The best shape of cluster for the Hubbard model on the square lattice with diagonal bonds at n = 1/2

Spin-½ electrons move on an infinite two-dimensional lattice. The bond vectors, in the lattice basis, are of two types:
  α (sides): (1,0), (0,1), with t = 1
  β (diagonals): (1,1), (1,−1), with t = 0.25
Each site has eight bonds.

  H = −Σ_bonds t T_ij + Σ_sites U d_i,

with T_ij = Σ_σ (c†_iσ c_jσ + h.c.), n_i = n_i↑ + n_i↓ and d_i = n_i↑ n_i↓. Here U = 5. There are n = 1/2 electrons per site, and e is the ground-state energy per site.

Which of these clusters of five sites gives the highest lower bound on e? Sites are named by position, so 10 is the site at (1,0).
  (a) 00 02 11 21 30
  (b) 01 02 03 10 20
  (c) 01 02 11 20 22
  (d) 00 01 02 10 21
  (e) 00 01 02 03 11
  (f) 00 01 02 10 12
  (g) 01 02 10 11 21
  (h) 01 10 11 12 21
  (i) 00 01 02 10 11

Bounds are rounded outwards (lower ones down, upper ones up). Gaps come from the printed numbers.

Averaging a ground state over the lattice's symmetries keeps its energy and gives equivalent terms equal means. So if a cluster operator h has the same total coefficient, for each type of term, as one cell of H − μ Σ n_i, then e − 0.5μ = ⟨h⟩, which is at least the lowest level λ of h over all sectors of particle number and Sᶻ. Each bound has its own best μ, and a cluster's means refer to a mixture of the lowest states of h with the right density. A cell has two α bonds and two β bonds, so with the sites numbered as listed, equal weights are:
cluster | bonds | shape | weight of a bond (α, β) | of a site
(a) | α 34, β 13 23 45 | tree | 2, 2/3 | 1/5
(b) | α 12 23 45, β 14 | path | 2/3, 2 | 1/5
(c) | α 12 13, β 23 34 35 | triangle, two dangling sites | 1, 2/3 | 1/5
(d) | α 12 14 23, β 24 45 | triangle, two dangling sites | 2/3, 1 | 1/5
(e) | α 12 23 25 34, β 15 35 | two triangles, one dangling site | 1/2, 1 | 1/5
(f) | α 12 14 23 35, β 24 25 | two triangles | 1/2, 1 | 1/5
(g) | α 12 14 34 45, β 13 24 35 | three triangles | 1/2, 2/3 | 1/5
(h) | α 13 23 34 35, β 12 14 25 45 | four triangles | 1/2, 1/2 | 1/5
(i) | α 12 14 23 25 45, β 15 24 35 | five triangles | 2/5, 2/3 | 1/5

Upper bounds come from trial states. Uncorrelated sites, filled at random so as to minimize just the on-site terms, have energy 0. A Hartree–Fock state with no appreciable local spins and about equal densities on all sites gives e ≤ −1.1960. Separate strips holding 3/4 of the bonds, in matrix-product states of bond dimension 50, give e ≤ −1.1247. A gap is the distance from a lower bound to −1.1960, relative to the energy 1.1960 gained over the uncorrelated sites.

Each bound is at its best μ. N lists the particle numbers in one optimal mixture, with uncertified probabilities.
cluster | equal weights | optimized weights | gap | N | seconds
(a) | −3.5903 | −2.2193 | 86% | 2 (0.50), 3 (0.50) | 0.2
(b) | −2.2193 | −2.1466 | 79% | 2 (0.50), 3 (0.50) | 0.2
(c) | −2.7387 | −2.1060 | 76% | 2 (0.50), 3 (0.50) | 0.2
(d) | −2.3101 | −2.1146 | 77% | 2 (0.50), 3 (0.50) | 0.2
(e) | −2.1378 | −2.0058 | 68% | 2 (0.50), 3 (0.50) | 0.2
(f) | −2.1158 | −2.0466 | 71% | 2 (0.50), 3 (0.50) | 0.1
(g) | −2.0947 | −1.9387 | 62% | 2 (0.52), 3 (0.46), 4 (0.02) | 0.2
(h) | −2.0050 | −1.8836 | 57% | 2 (0.75), 4 (0.25) | 0.1
(i) | −1.9677 | −1.8838 | 58% | 2 (0.50), 3 (0.50) | 0.2

Cluster (h) is best after optimization, while with equal weights (i) is best. Here a cluster with more bonds always gives the better optimized bound. Reweighting helps (a) most, by 1.3710.

The weights of (a), at μ = −3.01, round to
  h = −2 T_34 − 0.33(T_13 + T_23)/2 − 0.17 T_45 + 0.27(d_1 + d_2)/2 + 2.51 d_3 + 2.07 d_4 + 0.15 d_5 − 0.03(n_1 + n_2)/2 + 1.55 n_3 + 1.49 n_4.
With 0, 1, 2, … electrons the lowest levels are about 0.00, −0.56, −0.714, −0.714, −0.709, −0.61, −0.50, −0.23, 0.36, 5.19, 11.02. The proved minimum gives e ≥ −0.7145 − 3.01 × 0.5 = −2.2195. A separate certificate, not shown, has less rounded coefficients, and its own minimum over all particle numbers gives −2.2193.

For (h), at μ = −0.13, h is the sum over rows of the coefficient times the average of the operators.
operators | equal share | mean at equal shares (uncertified) | optimized coefficient, rounded
d_i, total 5:
  d_1, d_2, d_4, d_5 | 4/5 | 0.02 | 2.54
  d_3 | 1/5 | 0.12 | 2.46
n_i, total 0.13:
  n_1, n_2, n_4, n_5 | 4/5 | 0.43 | −0.34
  n_3 | 1/5 | 0.77 | 0.47
The terms that leave no choice add −2(T_13 + T_23 + T_34 + T_35)/4 − 0.5(T_12 + T_14 + T_25 + T_45)/4.
The levels are about 0.00, −1.01, −1.818, −1.813, −1.819, −1.49, −1.14, −0.46, 0.30, 1.99, 5.26. The proved minimum gives e ≥ −1.8189 − 0.13 × 0.5 = −1.8839. A separate certificate with less rounded coefficients gives −1.8836. Equal weights let ⟨n_3⟩ exceed ⟨n_1⟩ by 0.34, and the optimum brings both to about 0.50.

The gap 0.6876 of (h) splits among the terms of H by the difference of their uncertified means:
term | coefficient per site | mean in the bound | in the best trial state | part of the gap
T_ij on α bonds | −2 | 0.84033 | 0.65561 | 0.3694
T_ij on β bonds | −0.5 | 0.72826 | 0.39460 | 0.1668
d_i | 5 | 0.03225 | 0.06250 | 0.1513
These approximate parts add up to 0.6875.

Two shapes can share H, each adding its own λ. Pairing (h) with (i) gives −1.8813, and pairing it with (a), (b), (c), (d), (e), (f) or (g) gains nothing at this precision.

Result: −1.8813 ≤ e ≤ −1.1960, a gap of 57%. The lower bound comes from pairing (h) with (i), by a separate certificate that is not shown.

With U set to zero, the optimized bounds become (a) −2.4109, (b) −2.3715, (c) −2.3316, (d) −2.3437, (e) −2.2284, (f) −2.2776, (g) −2.1656, (h) −2.1071 and (i) −2.1056, so now (i) is best.